# Aronszajn's intermediate Hamiltonians, which keep a few squares of a positive perturbation: the out-of-plane π electrons of the radical [CH]=C=C with its C1–H4 bond stretched to 1.85 Å

The radical C₃H₃ (SMILES [CH]=C=C, with its heavy atoms numbered from the left), with its C1–H4 bond stretched from 1.05 to 1.85 Å. Bond lengths in Å: C1–C2 1.22. We keep 3 electrons in 3 localized ROHF/cc-pVDZ orbitals of the doublet, and freeze the other 18. Filled in the mean field: 1 = π(C1–C2). Half filled: 2 = p(C1) − p(C3). Empty: 3 = π*(C1–C2). The exchange integrals (pq|pq) listed below are rounded up, to keep the repulsion positive.

H = Σ h_pq E_pq + ½ Σ (pq|rs) (E_pq E_rs − δ_qr E_ps), where E_pq = a†_p↑ a_q↑ + a†_p↓ a_q↓. It is defined by these rounded integrals, in units of 5 millihartree, with h_pq = h_qp and (pq|rs) = (qp|rs) = (rs|pq). Any others are zero.
h11 = −232, h22 = −182, h33 = −143, h12 = 5, h13 = 16, h23 = −8
(11|11) = 89, (11|22) = 64, (11|33) = 91, (22|22) = 89, (22|33) = 67, (33|33) = 98
(12|12) = 14, (13|13) = 22, (23|23) = 14
(11|12) = 8, (11|13) = −8, (11|23) = 7, (22|12) = −13, (22|13) = −1, (22|23) = −13, (33|12) = 8, (33|13) = −8, (33|23) = 8
(12|13) = 6, (12|23) = 12, (13|23) = 6

Proved bounds are rounded outwards, and the gaps between them come from the printed numbers. Means, estimates and other approximate numbers below are rounded one at a time, so a list of them can miss its exact total in the last digit, and one that shows as zero may just be small.

Let E be the lowest energy of 3 electrons in a doublet. The plan is to write H = B + V, where B's spectrum is known and V is positive, and then to keep just enough of V. We use the whole space to decide what to keep. But the proof needs V's action on only a few states, so it also works when there are infinitely many, provided that B has only finitely many levels, and no continuum, below E. Write n1 = E_11, T12 = E_12 + E_21 and so on.

## A trial state

H is small enough to diagonalize numerically, so we use the ground state and its energy to choose a short trial state, allowing up to nine configurations and 30 determinants in all. For an upper bound, mix these configurations, where |2↑0⟩ means a†_1↑ a†_1↓ a†_2↑ acting on the vacuum, and so on:
φ1 = |2↑0⟩
φ2 = |0↑2⟩
φ3 = |↑↑↓⟩ − 2|↑↓↑⟩ + |↓↑↑⟩
φ4 = |02↑⟩
φ5 = |↑02⟩
φ6 = |↑20⟩
φ7 = |20↑⟩
The determinant |2↑0⟩ has the energy −2·232 − 182 + 89 + 2·64 − 14 = −443. By the Slater–Condon rules, the lower triangle of ⟨φi|H + 443|φj⟩ is
φ1: 0
φ2: 22, 193
φ3: −36, 36, 600
φ4: −6, 13, 18, 145
φ5: −6, 15, 21, −12, 183
φ6: 0, −6, −60, 2, 14, 50
φ7: 0, −6, −63, 14, 0, −12, 85
Take ψ = 100 φ1 − 13 φ2 + 7 φ3 + 4 φ4 + 3 φ5 + 6 φ6 + 4 φ7. Then ⟨ψ|H + 443|ψ⟩ = −60864 and ⟨ψ|ψ⟩ = 10540, so E ≤ −443 − 60864/10540 ≤ −448.77.

## Choosing the solvable part

Taking V to be the whole repulsion would leave a lowest energy of about −653, which is far too low. So put only the repulsion of the density's fluctuation into V. That is ½ Σ (pq|rs) δE_pq δE_rs, with each δE measured from its mean in φ1, and an exact Cholesky factorization shows that it is a sum of squares. What it leaves of H is
−350.5 − 52.5 n1 − 23.5 n2 + 39 n3 + 7.5 T12 + T13 − 7.5 T23
Squaring a_p ± a_q and its adjoint bounds each ±T_pq by n_p + n_q, by 4 − n_p − n_q, and so by 2. Use the first if φ1 has fewer than two electrons in p and q, the second if it has more, and otherwise 2. Putting those squares into V too leaves
B = −382.5 − 45 n1 − 23.5 n2 + 31.5 n3

From here on, measure energies from −443, so that the upper bound from ψ is −5.77. With the occupations written in a row, the lowest of B's 8 doublet levels are
−53 for 210, −31.5 for 120, 2 for 201, 23.5 for 111 (two states), 45 for 021
Each square that we keep will have rank one, so adding it to B can lift only one level past a given energy. So a tight bound needs a square for each level of B below E. If no level lies between E and the energy of ψ, that is two squares.

## Keeping one square

Since V = H − B is positive, the Cauchy–Schwarz inequality gives V ≥ V|ψ⟩⟨ψ|V/⟨ψ|V|ψ⟩. More generally, for several states u,
V ≥ Σ V|u_j⟩ (S⁻¹)_jk ⟨u_k|V, with S_jk = ⟨u_j|V|u_k⟩,
because the difference is (1 − R)† V (1 − R), for R = Σ |u_j⟩ (S⁻¹)_jk ⟨u_k|V. Call B plus the right-hand side H′. It acts on each u just as H does, so it is best to start with a good trial state.
For the normalized ψ, V has a mean of about 42.2, and Vψ has a length of about 48.1, with 91% of its weight on 210 and 6.7% on 012, leaving out any smaller parts.

The lowest levels of H′ are now about −31.54, −5.84 and 2.03. In its lowest state, the part of V that has been left out has a mean of about 81.45.

## The second square

Let w be the lowest state of H′, normalized, and V′ the part of V that is left out. Adding a state χ to the u raises the energy of w by ⟨χ|V′|w⟩²/⟨χ|V′|χ⟩, but the lowest level can't rise past the present second one. For each new square, we evaluate that formula for every configuration of up to six determinants that the u don't already span. The leading candidates are those in the top three, either by that formula or by their weight in w. Here are the leading candidates out of 8 configurations, with computed values.

|2↑0⟩: weight 0.003 in w, raises its energy by 0.98, new lowest level −30.98
|↑20⟩: weight 0.997 in w, raises its energy by 81.45, new lowest level −5.85
|↑↓↑⟩ − |↓↑↑⟩: weight 0.000 in w, raises its energy by 3.99, new lowest level −30.11
2|↑↑↓⟩ − |↑↓↑⟩ − |↓↑↑⟩: weight 0.000 in w, raises its energy by 3.22, new lowest level −30.33
|0↑2⟩: weight 0.000 in w, raises its energy by 0.51, new lowest level −31.26

Take χ1 = |↑20⟩. For the normalized χ1, V has a mean of about 81.5, and Vχ1 has a length of about 87.5, with 87% of its weight on 120, 8.3% on 111, 2.6% on 102 and 1.9% on 201, leaving out any smaller parts.

The lowest levels of H′ are now about −5.85, 0.58 and 15.42. In its lowest state, the part of V that has been left out has a mean of about 0.25.
The lowest level is now within about 12% of the upper bound, which is our rule for stopping.

## Proving the bound

Completing squares in two different orders shows that the number of levels of H′ below L is the number of levels of B below L, less the number of negative eigenvalues of the Weinstein–Aronszajn matrix
W_jk = S_jk + ⟨u_j|V (B − L)⁻¹ V|u_k⟩.
Take L = −5.86, which has two levels of B below it. With the states as written, and not normalized, the lower triangle of W is about
ψ: −169
χ1: 94.5, −135
Gaussian elimination in exact arithmetic, on the unrounded matrix, gives pivots of about −169 and −82, of which two are negative. So H′ has no level below L, and E ≥ −443 − 5.86 = −448.86.

## Result

So −448.86 ≤ E ≤ −448.77 is proved for this Hamiltonian. The window is 0.09 wide (about 0.45 millihartree), against the 5.77 by which the upper bound lies below the mean-field determinant. Diagonalizing in floating point gives E ≈ −448.79, which isn't part of the proof.

# The same method for 4 electrons in 4 orbitals of BCl at 1.39 Å

BCl, with its nuclei 1.39 Å apart along z. We keep 4 electrons in 4 localized RHF/cc-pVDZ orbitals, and freeze the other 18. Filled in the mean field: 1 = sp(B), 2 = πy(B–Cl). Empty: 3 = πx*(B–Cl), 4 = πy*(B–Cl). The exchange integrals (pq|pq) listed below are rounded up, to keep the repulsion positive.

H = Σ h_pq E_pq + ½ Σ (pq|rs) (E_pq E_rs − δ_qr E_ps), where E_pq = a†_p↑ a_q↑ + a†_p↓ a_q↓. It is defined by these rounded integrals, in units of 10 millihartree, with h_pq = h_qp and (pq|rs) = (qp|rs) = (rs|pq). Any others are zero.
h11 = −139, h22 = −165, h33 = −127, h44 = −126, h24 = −5
(11|11) = 50, (11|22) = 28, (11|33) = 43, (11|44) = 43, (22|22) = 51, (22|33) = 34, (22|44) = 36, (33|33) = 46, (33|44) = 42, (44|44) = 46
(12|12) = 1, (13|13) = 8, (14|14) = 8, (23|23) = 1, (24|24) = 6, (34|34) = 3
(11|24) = 6, (22|24) = −6, (33|24) = 4, (44|24) = 5
(12|14) = 2

Let E be the lowest energy of 4 electrons in a singlet.

## A trial state

H is small enough to diagonalize numerically, so we use the ground state and its energy to choose a short trial state, allowing up to nine configurations and 30 determinants in all. For an upper bound, mix these configurations, where |2↑0↓⟩ means a†_1↑ a†_1↓ a†_2↑ a†_4↓ acting on the vacuum, and so on:
φ1 = |2200⟩
φ2 = |0220⟩
φ3 = |0202⟩
φ4 = |2002⟩
φ5 = |2↑0↓⟩ − |2↓0↑⟩
φ6 = |0022⟩
The determinant |2200⟩ has the energy −2·139 − 2·165 + 50 + 51 + 4·28 − 2·1 = −397. By the Slater–Condon rules, the lower triangle of ⟨φi|H + 397|φj⟩ is
φ1: 0
φ2: 8, 44
φ3: 8, 3, 44
φ4: 6, 0, 1, 119
φ5: −2, 0, −4, 20, 106
φ6: 0, 6, 1, 8, 0, 145
Take ψ = 100 φ1 − 16 φ2 − 16 φ3 − 5 φ4 + 2 φ5 + φ6. Then ⟨ψ|H + 397|ψ⟩ = −30680 and ⟨ψ|ψ⟩ = 10546, so E ≤ −397 − 30680/10546 ≤ −399.90.

## Choosing the solvable part

Taking V to be the whole repulsion would leave a lowest energy of about −609, which is far too low. So put only the repulsion of the density's fluctuation into V. That is ½ Σ (pq|rs) δE_pq δE_rs, with each δE measured from its mean in φ1, and an exact Cholesky factorization shows that it is a sum of squares. What it leaves of H is
−314 − 16.5 n1 − 36.5 n2 − 2 n3 + 0.5 n4 − 5.5 T24
Squaring a_p ± a_q and its adjoint bounds each ±T_pq by n_p + n_q, by 4 − n_p − n_q, and so by 2. Use the first if φ1 has fewer than two electrons in p and q, the second if it has more, and otherwise 2. Putting those squares into V too leaves
B = −325 − 16.5 n1 − 36.5 n2 − 2 n3 + 0.5 n4

From here on, measure energies from −397, so that the upper bound from ψ is −2.90. With the occupations written in a row, the lowest of B's 20 singlet levels are
−34 for 2200, −19.5 for 1210, −17 for 1201, −5 for 0220, −2.5 for 0211, 0 for 0202, 0.5 for 2110
Each square that we keep will have rank one, so adding it to B can lift only one level past a given energy. So a tight bound needs a square for each level of B below E. If no level lies between E and the energy of ψ, that is four squares.

## Keeping one square

For the normalized ψ, V has a mean of about 29.3, and Vψ has a length of about 30.4, with 99% of its weight on 2200, leaving out any smaller parts.

The lowest levels of H′ are now about −19.50, −17.00 and −5.03. In its lowest state, the part of V that has been left out has a mean of about 44.50.

## The second square

Here are the leading candidates out of 20 configurations, with computed values.

|2200⟩: weight 0.000 in w, raises its energy by 0.00, new lowest level −19.50
|2↑↓0⟩ − |2↓↑0⟩: weight 0.000 in w, raises its energy by 0.00, new lowest level −19.50
|↑2↓0⟩ − |↓2↑0⟩: weight 1.000 in w, raises its energy by 44.50, new lowest level −17.00
|↑↓↑↓⟩ − |↑↓↓↑⟩ − |↓↑↑↓⟩ + |↓↑↓↑⟩: weight 0.000 in w, raises its energy by 0.30, new lowest level −19.36
|↑0↓2⟩ − |↓0↑2⟩: weight 0.000 in w, raises its energy by 0.45, new lowest level −19.29

Take χ1 = |↑2↓0⟩ − |↓2↑0⟩. For the normalized χ1, V has a mean of about 44.5, and Vχ1 has a length of about 45.1, with 98% of its weight on 1210 and 1.8% on 1012, leaving out any smaller parts.

The lowest levels of H′ are now about −17.00, −5.03 and −2.96. In its lowest state, the part of V that has been left out has a mean of about 42.00.

## The third square

|2200⟩: weight 0.000 in w, raises its energy by 0.00, new lowest level −17.00
|2↑↓0⟩ − |2↓↑0⟩: weight 0.000 in w, raises its energy by 0.00, new lowest level −17.00
|↑20↓⟩ − |↓20↑⟩: weight 1.000 in w, raises its energy by 42.00, new lowest level −5.03
|↑↓02⟩ − |↓↑02⟩: weight 0.000 in w, raises its energy by 0.40, new lowest level −16.81
|↑02↓⟩ − |↓02↑⟩: weight 0.000 in w, raises its energy by 0.01, new lowest level −16.99

Take χ2 = |↑20↓⟩ − |↓20↑⟩. For the normalized χ2, V has a mean of about 42.0, and Vχ2 has a length of about 42.2, with 99% of its weight on 1201, leaving out any smaller parts.

The lowest levels of H′ are now about −5.03, −2.96 and −2.50. In its lowest state, the part of V that has been left out has a mean of about 50.29.

## The fourth square

|2200⟩: weight 0.015 in w, raises its energy by 25.98, new lowest level −2.98
|0220⟩: weight 0.984 in w, raises its energy by 50.28, new lowest level −2.96
|0202⟩: weight 0.000 in w, raises its energy by 0.29, new lowest level −5.00
|0022⟩: weight 0.000 in w, raises its energy by 0.48, new lowest level −4.81

Take χ3 = |0220⟩. For the normalized χ3, V has a mean of about 49.0, and Vχ3 has a length of about 50.3, with 95% of its weight on 0220 and 2.5% on 2200, leaving out any smaller parts.

The lowest levels of H′ are now about −2.96, −2.50 and 0.02. In its lowest state, the part of V that has been left out has a mean of about 0.15.
The lowest level is now within about 12% of the upper bound, which is our rule for stopping.

## Proving the bound

Take L = −2.96, which has four levels of B below it. With the states as written, and not normalized, the lower triangle of W is about
ψ: −38.5
χ1: 0, −148
χ2: 0, 0, −166
χ3: −183, 0, 0, −1126
Gaussian elimination in exact arithmetic, on the unrounded matrix, gives pivots of about −38, −148, −166 and −253, of which four are negative. So H′ has no level below L, and E ≥ −397 − 2.96 = −399.96.

## Result

So −399.96 ≤ E ≤ −399.90 is proved for this Hamiltonian. The window is 0.06 wide (about 0.60 millihartree), against the 2.9 by which the upper bound lies below the mean-field determinant. Diagonalizing in floating point gives E ≈ −399.93, which isn't part of the proof.

# The same method for two B–C σ bonds and one empty orbital of the molecule B1CC1 with its C2–C3 bond stretched to 1.70 Å

The molecule C₂H₅B (SMILES B1CC1, with its heavy atoms numbered from the left), with its C2–C3 bond stretched from 1.53 to 1.70 Å. Bond lengths in Å: B–C2, B–C3 1.54. We keep 4 electrons in 5 delocalized RHF/cc-pVDZ orbitals, named by their main parts, and freeze the other 18. Filled in the mean field: 1 = σ(B–C2) + σ(B–C3), 2 = σ(B–C2) − σ(B–C3). Empty: 3 = p(B), 4 = σ*(B–C2) − σ*(B–C3), 5 = σ*(B–C2) + σ*(B–C3). The exchange integrals (pq|pq) listed below are rounded up, to keep the repulsion positive.

H = Σ h_pq E_pq + ½ Σ (pq|rs) (E_pq E_rs − δ_qr E_ps), where E_pq = a†_p↑ a_q↑ + a†_p↓ a_q↓. It is defined by these rounded integrals, in units of 5 millihartree, with h_pq = h_qp and (pq|rs) = (qp|rs) = (rs|pq). Any others are zero.
h11 = −402, h22 = −349, h33 = −271, h44 = −222, h55 = −205, h15 = −18, h24 = 6
(11|11) = 101, (11|22) = 95, (11|33) = 79, (11|44) = 87, (11|55) = 101, (22|22) = 94, (22|33) = 78, (22|44) = 88, (22|55) = 94, (33|33) = 98, (33|44) = 81, (33|55) = 87, (44|44) = 89, (44|55) = 90, (55|55) = 108
(12|12) = 30, (13|13) = 6, (14|14) = 11, (15|15) = 17, (23|23) = 3, (24|24) = 19, (25|25) = 10, (34|34) = 4, (35|35) = 10, (45|45) = 16
(11|15) = 4, (11|24) = −6, (22|15) = 3, (22|24) = −2, (33|15) = 17, (33|24) = 13, (44|15) = 4, (44|24) = 3, (55|15) = 9, (55|24) = −3
(12|14) = −10, (12|25) = −8, (12|45) = 20, (13|35) = 7, (14|25) = 9, (14|45) = −8, (15|24) = 13, (23|34) = 2, (25|45) = −7

Let E be the lowest energy of 4 electrons in a singlet.

## A trial state

H is small enough to diagonalize numerically, so we use the ground state and its energy to choose a short trial state, allowing up to nine configurations and 30 determinants in all. For an upper bound, mix these configurations, where |2↑0↓0⟩ means a†_1↑ a†_1↓ a†_2↑ a†_4↓ acting on the vacuum, and so on:
φ1 = |22000⟩
φ2 = |20020⟩
φ3 = |↑↓0↑↓⟩ − |↑↓0↓↑⟩ − |↓↑0↑↓⟩ + |↓↑0↓↑⟩
φ4 = |02002⟩
φ5 = |02020⟩
φ6 = |20002⟩
φ7 = |02200⟩
φ8 = |00022⟩
φ9 = |2↑0↓0⟩ − |2↓0↑0⟩
The determinant |22000⟩ has the energy −2·402 − 2·349 + 101 + 94 + 4·95 − 2·30 = −987. By the Slater–Condon rules, the lower triangle of ⟨φi|H + 987|φj⟩ is
φ1: 0
φ2: 19, 255
φ3: −44, 54, 1526
φ4: 17, 0, 54, 437
φ5: 11, 30, 62, 16, 342
φ6: 10, 16, 62, 30, 0, 352
φ7: 6, 0, 0, 10, 4, 0, 245
φ8: 0, 17, −44, 19, 10, 11, 0, 658
φ9: 4, 14, −2, 0, 20, −14, 0, 0, 286
Take ψ = 200 φ1 − 15 φ2 + 7 φ3 − 8 φ4 − 6 φ5 − 6 φ6 − 4 φ7 + φ8 − 2 φ9. Then ⟨ψ|H + 987|ψ⟩ = −178895 and ⟨ψ|ψ⟩ = 40582, so E ≤ −987 − 178895/40582 ≤ −991.40.

## Choosing the solvable part

Taking V to be the whole repulsion would leave a lowest energy of about −1506, which is far too low. So put only the repulsion of the density's fluctuation into V. That is ½ Σ (pq|rs) δE_pq δE_rs, with each δE measured from its mean in φ1, and an exact Cholesky factorization shows that it is a sum of squares. What it leaves of H is
−770 − 92.5 n1 − 49 n2 − 17.5 n3 + 58.5 n4 + 104.5 n5 − 6 T15 − 3 T24
Squaring a_p ± a_q and its adjoint bounds each ±T_pq by n_p + n_q, by 4 − n_p − n_q, and so by 2. Use the first if φ1 has fewer than two electrons in p and q, the second if it has more, and otherwise 2. Putting those squares into V too leaves
B = −788 − 92.5 n1 − 49 n2 − 17.5 n3 + 58.5 n4 + 104.5 n5

From here on, measure energies from −987, so that the upper bound from ψ is −4.40. With the occupations written in a row, the lowest of B's 50 singlet levels are
−84 for 22000, −52.5 for 21100, −21 for 20200, −9 for 12100, 22.5 for 11200, 23.5 for 21010, 55 for 20110
Each square that we keep will have rank one, so adding it to B can lift only one level past a given energy. So a tight bound needs a square for each level of B below E. If no level lies between E and the energy of ψ, that is four squares.

## Keeping one square

For the normalized ψ, V has a mean of about 75.7, and Vψ has a length of about 82.8, with 91% of its weight on 22000, 3.9% on 11011 and 2.2% on 02002, leaving out any smaller parts.

The lowest levels of H′ are now about −52.50, −21.15 and −9.00. In its lowest state, the part of V that has been left out has a mean of about 109.50.

## The second square

Here are the leading candidates out of 50 configurations, with computed values.

|22000⟩: weight 0.000 in w, raises its energy by 0.00, new lowest level −52.50
|2↑↓00⟩ − |2↓↑00⟩: weight 1.000 in w, raises its energy by 109.50, new lowest level −21.15
|2↑0↓0⟩ − |2↓0↑0⟩: weight 0.000 in w, raises its energy by 0.00, new lowest level −52.50
|20↑↓0⟩ − |20↓↑0⟩: weight 0.000 in w, raises its energy by 2.65, new lowest level −51.37
|↑↓↑0↓⟩ − |↑↓↓0↑⟩ − |↓↑↑0↓⟩ + |↓↑↓0↑⟩: weight 0.000 in w, raises its energy by 2.45, new lowest level −51.22

Take χ1 = |2↑↓00⟩ − |2↓↑00⟩. For the normalized χ1, V has a mean of about 109.5, and Vχ1 has a length of about 116.4, with 88% of its weight on 21100, 3.1% on 11101, 2.7% on 20110 and 2.1% on 01102, leaving out any smaller parts.

The lowest levels of H′ are now about −21.15, −9.00 and −4.34. In its lowest state, the part of V that has been left out has a mean of about 163.11.

## The third square

|22000⟩: weight 0.011 in w, raises its energy by 0.82, new lowest level −20.68
|20200⟩: weight 0.989 in w, raises its energy by 163.11, new lowest level −9.00
|20020⟩: weight 0.000 in w, raises its energy by 0.10, new lowest level −21.09
|↑020↓⟩ − |↓020↑⟩: weight 0.000 in w, raises its energy by 1.73, new lowest level −20.30
|02200⟩: weight 0.000 in w, raises its energy by 4.93, new lowest level −19.58

Take χ2 = |20200⟩. For the normalized χ2, V has a mean of about 165.0, and Vχ2 has a length of about 170.9, with 93% of its weight on 20200 and 3.1% on 02200, leaving out any smaller parts.

The lowest levels of H′ are now about −9.00, −4.54 and 22.50. In its lowest state, the part of V that has been left out has a mean of about 117.00.

## The fourth square

|22000⟩: weight 0.000 in w, raises its energy by 0.00, new lowest level −9.00
|2↑0↓0⟩ − |2↓0↑0⟩: weight 0.000 in w, raises its energy by 0.00, new lowest level −9.00
|↑2↓00⟩ − |↓2↑00⟩: weight 1.000 in w, raises its energy by 117.00, new lowest level −4.54
|↑↓↑↓0⟩ − |↑↓↓↑0⟩ − |↓↑↑↓0⟩ + |↓↑↓↑0⟩: weight 0.000 in w, raises its energy by 3.26, new lowest level −7.76
|02↑0↓⟩ − |02↓0↑⟩: weight 0.000 in w, raises its energy by 2.72, new lowest level −7.54

Take χ3 = |↑2↓00⟩ − |↓2↑00⟩. For the normalized χ3, V has a mean of about 117.0, and Vχ3 has a length of about 124.7, with 88% of its weight on 12100, 4.3% on 11110, 2.6% on 02101 and 2.3% on 10120, leaving out any smaller parts.

The lowest levels of H′ are now about −4.54, 22.50 and 23.48. In its lowest state, the part of V that has been left out has a mean of about 0.08.
The lowest level is now within about 12% of the upper bound, which is our rule for stopping.

## Proving the bound

Take L = −4.54, which has four levels of B below it. With the states as written, and not normalized, the lower triangle of W is about
ψ: −8245.87
χ1: 0, −257.160
χ2: −3482.10, 0, −1471.34
χ3: 0, 0, 0, −5880.41
Gaussian elimination in exact arithmetic, on the unrounded matrix, gives pivots of about −8246, −257, −0.90 and −5880, of which four are negative. So H′ has no level below L, and E ≥ −987 − 4.54 = −991.54.

## Result

So −991.54 ≤ E ≤ −991.40 is proved for this Hamiltonian. The window is 0.14 wide (about 0.70 millihartree), against the 4.4 by which the upper bound lies below the mean-field determinant. Diagonalizing in floating point gives E ≈ −991.50, which isn't part of the proof.

# The same method for 5 electrons in 4 orbitals of the radical cation of cis-diazene

H₂N₂⁺, the radical cation of cis-diazene (SMILES [H]/N=N\[H], with its heavy atoms numbered from the left). Bond lengths in Å: N2–N3 1.14; N3–H4 1.04. We keep 5 electrons in 4 localized ROHF/6-31G orbitals of the doublet, and freeze the other 10. Filled in the mean field: 1 = σ(N3–H4), 2 = π(N2–N3). Half filled: 3 = π*(N2–N3). Empty: 4 = σ*(N3–H4). The exchange integrals (pq|pq) listed below are rounded up, to keep the repulsion positive.

H = Σ h_pq E_pq + ½ Σ (pq|rs) (E_pq E_rs − δ_qr E_ps), where E_pq = a†_p↑ a_q↑ + a†_p↓ a_q↓. It is defined by these rounded integrals, in millihartree, with h_pq = h_qp and (pq|rs) = (qp|rs) = (rs|pq). Any others are zero.
h11 = −3345, h22 = −2833, h33 = −2482, h44 = −2091, h12 = 63, h13 = 64, h14 = −336, h23 = 267, h24 = 117, h34 = −51
(11|11) = 773, (11|22) = 459, (11|33) = 455, (11|44) = 652, (22|22) = 554, (22|33) = 527, (22|44) = 397, (33|33) = 530, (33|44) = 394, (44|44) = 663
(12|12) = 40, (13|13) = 53, (14|14) = 140, (23|23) = 172, (24|24) = 25, (34|34) = 40
(11|12) = −24, (11|13) = 6, (11|14) = 96, (11|23) = −155, (11|24) = −31, (11|34) = −28, (22|12) = 8, (22|13) = −23, (22|14) = 87, (22|24) = −24, (22|34) = 55, (33|12) = 22, (33|13) = −35, (33|14) = 72, (33|24) = −12, (33|34) = 44, (44|12) = −42, (44|13) = 42, (44|14) = −1, (44|23) = −112, (44|24) = −16, (44|34) = −48
(12|13) = −42, (12|14) = 8, (12|23) = −10, (12|24) = 9, (13|14) = −32, (13|23) = 26, (13|24) = −1, (13|34) = −7, (14|23) = −36, (14|24) = −34, (14|34) = 44, (23|24) = 35, (23|34) = 22, (24|34) = −17

Let E be the lowest energy of 5 electrons in a doublet.

## A trial state

H is small enough to diagonalize numerically, so we use the ground state and its energy to choose a short trial state, allowing up to nine configurations and 30 determinants in all. For an upper bound, mix these configurations, where |22↑0⟩ means a†_1↑ a†_1↓ a†_2↑ a†_2↓ a†_3↑ acting on the vacuum, and so on:
φ1 = |22↑0⟩
φ2 = |02↑2⟩
φ3 = |↑↑2↓⟩ − |↓↑2↑⟩
φ4 = |↑202⟩
φ5 = |↑↓↑2⟩ − |↓↑↑2⟩
φ6 = |202↑⟩
φ7 = |022↑⟩
φ8 = |2↑↑↓⟩ − 2|2↑↓↑⟩ + |2↓↑↑⟩
φ9 = |20↑2⟩
The determinant |22↑0⟩ has the energy −2·3345 − 2·2833 − 2482 + 773 + 554 + 4·459 + 2·455 + 2·527 − 2·40 − 53 − 172 = −10016. By the Slater–Condon rules, the lower triangle of ⟨φi|H + 10016|φj⟩ is
φ1: 0
φ2: 140, 2071
φ3: −71, −72, 2831
φ4: −44, 68, −22, 1620
φ5: 68, 60, −71, 11, 3773
φ6: −35, 0, 83, 0, −36, 1200
φ7: 32, −20, 13, 7, −1, 40, 1660
φ8: −66, 0, −72, −108, 21, 288, −126, 5946
φ9: 25, 40, 1, 10, −4, 79, 0, 66, 2031
Take ψ = 200 φ1 − 13 φ2 + 5 φ3 + 6 φ4 − 3 φ5 + 5 φ6 − 4 φ7 + 2 φ8 − 2 φ9. Then ⟨ψ|H + 10016|ψ⟩ = −642009 and ⟨ψ|ψ⟩ = 40342, so E ≤ −10016 − 642009/40342 ≤ −10031.9.

## Choosing the solvable part

Taking V to be the whole repulsion would leave a lowest energy of about −15186, which is far too low. So put only the repulsion of the density's fluctuation into V. That is ½ Σ (pq|rs) δE_pq δE_rs, with each δE measured from its mean in φ1, and an exact Cholesky factorization shows that it is a sum of squares. What it leaves of H is
−6719 − 929 n1 − 675.5 n2 − 385.5 n3 − 33 n4 + 65 T12 − 7.5 T13 + 53.5 T14 − 13.5 T23 + 47.5 T34
Squaring a_p ± a_q and its adjoint bounds each ±T_pq by n_p + n_q, by 4 − n_p − n_q, and so by 2. Use the first if φ1 has fewer than two electrons in p and q, the second if it has more, and otherwise 2. Putting those squares into V too leaves
B = −7170 − 856.5 n1 − 597 n2 − 412 n3 − 80.5 n4

From here on, measure energies from −10016, so that the upper bound from ψ is −15.9. With the occupations written in a row, the lowest of B's 20 doublet levels are
−473 for 2210, −288 for 2120, −141.5 for 2201, −28.5 for 1220, 43.5 for 2111 (two states), 228.5 for 2021, 303 for 1211 (two states)
Each square that we keep will have rank one, so adding it to B can lift only one level past a given energy. So a tight bound needs a square for each level of B below E. If no level lies between E and the energy of ψ, that is four squares.

## Keeping one square

For the normalized ψ, V has a mean of about 446, and Vψ has a length of about 464, with 96% of its weight on 2210 and 2.6% on 0212, leaving out any smaller parts.

The lowest levels of H′ are now about −288.0, −141.8 and −31.0. In its lowest state, the part of V that has been left out has a mean of about 594.0.

## The second square

Here are the leading candidates out of 20 configurations, with computed values.

|22↑0⟩: weight 0.000 in w, raises its energy by 0.0, new lowest level −288.0
|220↑⟩: weight 0.000 in w, raises its energy by 0.7, new lowest level −287.9
|2↑20⟩: weight 1.000 in w, raises its energy by 594.0, new lowest level −142.1
|↑220⟩: weight 0.000 in w, raises its energy by 6.5, new lowest level −286.2
|0↑22⟩: weight 0.000 in w, raises its energy by 17.6, new lowest level −278.1

Take χ1 = |2↑20⟩. For the normalized χ1, V has a mean of about 594, and Vχ1 has a length of about 624, with 91% of its weight on 2120 and 5.0% on 0122, leaving out any smaller parts.

The lowest levels of H′ are now about −142.1, −35.8 and −15.6. In its lowest state, the part of V that has been left out has a mean of about 722.4.

## The third square

|22↑0⟩: weight 0.003 in w, raises its energy by 6.5, new lowest level −139.6
|220↑⟩: weight 0.994 in w, raises its energy by 722.3, new lowest level −35.9
|2↑↓↑⟩ − |2↓↑↑⟩: weight 0.000 in w, raises its energy by 22.3, new lowest level −138.7
|202↑⟩: weight 0.000 in w, raises its energy by 30.7, new lowest level −134.1
|↑220⟩: weight 0.000 in w, raises its energy by 0.2, new lowest level −142.0

Take χ2 = |220↑⟩. For the normalized χ2, V has a mean of about 727, and Vχ2 has a length of about 777, with 87% of its weight on 2201, 4.9% on 2021 and 3.7% on 2111, leaving out any smaller parts.

The lowest levels of H′ are now about −35.9, −16.1 and 32.2. In its lowest state, the part of V that has been left out has a mean of about 565.5.

## The fourth square

|22↑0⟩: weight 0.089 in w, raises its energy by 3.0, new lowest level −35.0
2|2↑↑↓⟩ − |2↑↓↑⟩ − |2↓↑↑⟩: weight 0.002 in w, raises its energy by 1.3, new lowest level −35.8
|↑220⟩: weight 0.872 in w, raises its energy by 562.9, new lowest level −17.9
|↑2↓↑⟩ − |↓2↑↑⟩: weight 0.000 in w, raises its energy by 8.3, new lowest level −33.2
2|↑2↑↓⟩ − |↑2↓↑⟩ − |↓2↑↑⟩: weight 0.000 in w, raises its energy by 3.4, new lowest level −34.9

Take χ3 = |↑220⟩. For the normalized χ3, V has a mean of about 653, and Vχ3 has a length of about 667, with 96% of its weight on 1220 and 1.8% on 1211, leaving out any smaller parts.

The lowest levels of H′ are now about −17.9, 31.8 and 41.5. In its lowest state, the part of V that has been left out has a mean of about 7.8.

## The fifth square

|22↑0⟩: weight 0.979 in w, raises its energy by 0.1, new lowest level −17.9
2|2↑↑↓⟩ − |2↑↓↑⟩ − |2↓↑↑⟩: weight 0.007 in w, raises its energy by 3.8, new lowest level −17.6
|2↑02⟩: weight 0.001 in w, raises its energy by 2.6, new lowest level −17.3
|↑2↓↑⟩ − |↓2↑↑⟩: weight 0.002 in w, raises its energy by 1.1, new lowest level −17.5
|02↑2⟩: weight 0.005 in w, raises its energy by 0.0, new lowest level −17.9

Take χ4 = |2↑02⟩. For the normalized χ4, V has a mean of about 1347, and Vχ4 has a length of about 1378, with 96% of its weight on 2102 and 2.3% on 2012, leaving out any smaller parts.

The lowest levels of H′ are now about −17.3, 31.9 and 43.4. In its lowest state, the part of V that has been left out has a mean of about 3.8.
The lowest level is now within about 12% of the upper bound, which is our rule for stopping.

## Proving the bound

Take L = −17.4, which has four levels of B below it. With the states as written, and not normalized, the lower triangle of W is about
ψ: −138232
χ1: 7631, −1029
χ2: −9304, 128, −2998
χ3: −71192, 3904, −478, −37687
χ4: 11739, 28.5, −90.2, 10.1, 6336
Gaussian elimination in exact arithmetic, on the unrounded matrix, gives pivots of about −138232, −607, −2126, 7798 and −887, of which four are negative. So H′ has no level below L, and E ≥ −10016 − 17.4 = −10033.4.

## Result

So −10033.4 ≤ E ≤ −10031.9 is proved for this Hamiltonian. The window is 1.5 millihartree wide, against the 15.9 by which the upper bound lies below the mean-field determinant. Diagonalizing in floating point gives E ≈ −10032.5, which isn't part of the proof.